A three-state model of the dipole moment μ_z of nitryl fluoride, bounded by hand

Nitryl fluoride, O₂NF, is planar (yz), with N–F in that order along the twofold axis z. It has N–O = 1.18 Å, N–F = 1.46 Å and ∠ONF = 112°. Take the Coulomb Hamiltonian Ĥ of 24 electrons (8 more are frozen) in 14 orbitals: 4a₁² 5a₁² 2b₂² 6a₁² 7a₁² 1b₁² 3b₂² 4b₂² 2b₁² 8a₁² 5b₂² 1a₂² of Hartree–Fock (RHF) in cc-pVDZ, and the lowest 2 of the 4 virtual combinations closest to the STO-3G space. A is the dipole moment μ_z, Σqz over all charges q, about the centre of nuclear charge (in D).

Keep only the RHF determinant Φ and the normalized parts 1a₂² → 3b₁² of ĤΦ and 8a₁ → 9a₁ of AΦ. In that order, rounding defines a finite model. With rows separated by semicolons, the energy above Φ's, in 0.01 Eh, is
H = [0, 15, 0; 15, 73, 0; 0, 0, 56],
and A = −0.201 + 0.1B, with
B = [0, 0, 40; 0, −21, 0; 40, 0, −19].
Enclose ⟨B⟩ in the lowest eigenvector ψ of H, whose eigenvalue is E₀. Bounds are rounded outwards.

The bounds on s² and 2sΔ, and the second proof's energy U, are rounded up before they are used. Widths and the percentage come from the printed numbers.

Without its first row and column, H has Gershgorin discs that start at 73 and 56. By interlacing, its second eigenvalue is at least β = 56. The discs of B give −59 ≤ B ≤ 40. A trial vector with mean energy U and variance σ² is within an angle of ψ whose sine s obeys s² ≤ σ²/(σ² + (β − U)²). If B has mean b and variance Δ² in it, splitting ψ along and across it gives b − 2sΔ − s²(b + 59) ≤ ⟨B⟩ ≤ b + 2sΔ + s²(40 − b).

Φ itself has U = b = 0, σ² = 15² = 225 and Δ² = 40² = 1600. So s² ≤ 225/(225 + 56²) ≈ 0.0670, 2sΔ ≤ 20.8, and ⟨B⟩ lies in [−25, 24].

First-order perturbation theory gives (1, −15/73, 0/56), and 20 times that rounds to v = (20, −4, 0). Then v·v = 416, Hv = (−60, 8, 0) and Bv = (0, 84, 800), so U = −1232/416 ≈ −2.9615385, σ² = 3664/416 − U² ≈ 0.036982, b = −336/416 ≈ −0.808 and Δ² = 647056/416 − b² ≈ 1555. So s² ≤ 0.036982/(0.036982 + 58.962²) ≈ 1.07×10⁻⁵, 2sΔ ≤ 0.258, and ⟨B⟩ lies in [−1.07, −0.54].

Correcting each entry but the first by its residual over H_ii − U gives (20, −4 + 3.8/76, 0/59), and 25 times that rounds to v = (500, −99, 0). Then v·v = 259801, Hv = (−1485, 273, 0) and Bv = (0, 2079, 20000), so U = −769527/259801 ≈ −2.96198629, σ² = 2279754/259801 − U² ≈ 0.0016381, b = −205821/259801 ≈ −0.792 and Δ² = 404322241/259801 − b² ≈ 1556. So s² ≤ 0.0016381/(0.0016381 + 58.962²) ≈ 4.72×10⁻⁷, 2sΔ ≤ 0.0542, and ⟨B⟩ lies in [−0.85, −0.73].

A second proof needs no gap. If H + λB − L is positive, its mean in ψ gives λ⟨B⟩ ≥ L − E₀ ≥ L − U, with U = −2.96198 from the last v. Each L is just under the lowest eigenvalue of H + λB, found numerically, at the best of 12 round λ of each sign. For λ = 0.001 and L = −2.96283 that matrix is [2.96283, 15, 0.04; 15, 75.94183, 0; 0.04, 0, 58.94383]. Eliminating from the last row up, exactly but shown rounded, leaves [2.962803, 15; 15, 75.94183], and finally 2.962803 − 15²/75.94183 ≈ 9×10⁻⁶. All pivots are positive, so ⟨B⟩ ≥ (−2.96283 + 2.96198)/0.001 = −0.85.

For λ = −0.001 and L = −2.96125 that matrix is [2.96125, 15, −0.04; 15, 75.98225, 0; −0.04, 0, 58.98025]. Eliminating from the last row up, exactly but shown rounded, leaves [2.961223, 15; 15, 75.98225], and finally 2.961223 − 15²/75.98225 ≈ 5×10⁻⁶. All pivots are positive, so ⟨B⟩ ≤ (−2.96125 + 2.96198)/(−0.001) = −0.73.

The two intervals are about equally wide. Together they put ⟨B⟩ in [−0.85, −0.73], and this model's ⟨A⟩ in [−0.286, −0.274] D. Diagonalization (uncertified) gives E₀ = −2.96201, a second eigenvalue of 56.0 against β = 56, and ⟨B⟩ = −0.788, of whose size the width is 15%. With all ¹A₁ states of these orbitals, ⟨A⟩ would be −0.33; the bounds cover neither the truncation nor the rounding.